Free energy of the spin-½ Heisenberg ferromagnet on the prismatic pentagonal lattice with two types of bond at T = 6

The infinite prismatic pentagonal lattice has sites A, B and C in each cell (x,y). With a bare letter meaning cell 0, the bonds of type 1 are the translates of A–B, A–B(−1,0), A–C(0,−1) and B–C; those of type 2 are the translates of C–C(1,0). Each site has Pauli matrices σ = (X, Y, Z), and H is the sum of −σᵢ·σⱼ over bonds of type 1 and −2 σᵢ·σⱼ over bonds of type 2. Bound f = −T ln tr e^(−H/T) per site.

Bounds are rounded outwards (lower ones down, upper ones up). Gaps and their scale Δ come from the printed numbers, and Δ is rounded up.

Cover the lattice with copies of a tile of N sites. The product of their Gibbs states gives Nf ≤ −T ln tr e^(−H_tile/T) + ⟨cut bonds⟩ (Gibbs–Bogoliubov). For a lower bound, put bonds related by H's symmetries in one class, and divide each coupling in the tile by the share of its class that the tiles keep. H is then the mean of that tiling's symmetric images, and as f is concave in H, Nf is at least the scaled tile's free energy.

The tile 1 = A, 2 = B, 3 = C has these levels.
total spin 1/2: 0, 4
total spin 3/2: −2
The trace is 4e^(1/3) + 2 + 2e^(−2/3) ≈ 8.609, and the cut bonds average zero, so f ≤ −4.3056. It lacks a class of bond, and so gives no lower bound.

These are the bounds from the tiles found to keep the most squared coupling, with times that leave out that search.
N | bonds kept | f ≥ | f ≤ | time
3 | 2 of 5 | – | −4.3056 | 0.01 s
6 | 6 of 10 | −4.9779 | −4.4682 | 0.01 s
9 | 10 of 15 | −4.8812 | −4.5184 | 0.06 s
12 | 14 of 20 | −4.8484 | −4.5441 | 2 s

Now order the sites by y, then x, then letter. Give each a shield, a few earlier sites, and let h be its bonds to earlier sites. By strong subadditivity, f is at least the mean over sites of ⟨h⟩ − T[S(site and shield) − S(shield)]. Each term alone is at least −T ln λmax(R), where R is e^(−h/T) traced over the site.
A has the earlier neighbours B(−1,0), C(0,−1), and R has eigenvalues 2.000, 2.203 (×3). Its shield then grows by C(−1,0), C(1,−1), C(2,−1), C(3,−1).
B has the earlier neighbour A, and R = 2.075. Its shield then grows by C(−1,0), C(1,−1), C(2,−1), C(3,−1), C(4,−1).
C has the earlier neighbours B, C(−1,0), and R has eigenvalues 2.062, 2.458 (×3). Its shield then grows by C(2,−1), C(1,−1), C(3,−1), C(4,−1).
So −2 ln(2.203 × 2.075 × 2.458) gives f ≥ −4.84. The Markov entropy decomposition instead minimizes that mean over density matrices that agree wherever their images under H's symmetries overlap, with shields grown to k sites. Its gap to the best tiling's f ≤ −4.5441 is given relative to Δ = 0.549, the most that the best lower bound lets f lie below −T ln 2.
k | unknown averages | f ≥ | gap/Δ | time
1 | 5 | −4.8155 | 49% | 0.1 s
2 | 5 | −4.7567 | 39% | 0.1 s
3 | 21 | −4.7109 | 30% | 0.2 s
4 | 58 | −4.7075 | 30% | 0.4 s
5 | 239 | −4.7073 | 30% | 2 s
6 | 883 | −4.7073 | 30% | 14 s

These are some uncertified averages in the density matrices that attain those bounds.
average | k = 1 | k = 2 | k = 6
⟨XX⟩ on A, B | 0.170 | 0.155 | 0.138
⟨XX⟩ on A, C(0,−1) | 0.187 | 0.160 | 0.132
⟨XX⟩ on C, C(1,0) | 0.230 | 0.231 | 0.221
⟨ZZ⟩ on B(−1,0), C(0,−1) | 0.329 | 0.321 | 0.029
⟨ZZ⟩ on B, C(−1,0) | 0.313 | 0.119 | 0.044

For comparison, the high-temperature series −T ln 2 − 4T⁻¹ + 4T⁻² + (44/3)T⁻³ is no bound. It is set beside the bounds on f here.
T | k = 5 ≥ | tiles ≤ | series
24 | −16.796 | −16.749 | −16.794
12 | −8.622 | −8.534 | −8.615
6 | −4.708 | −4.544 | −4.647
3 | −2.977 | −2.694 | −2.425
3/2 | −2.327 | −1.905 | 2.417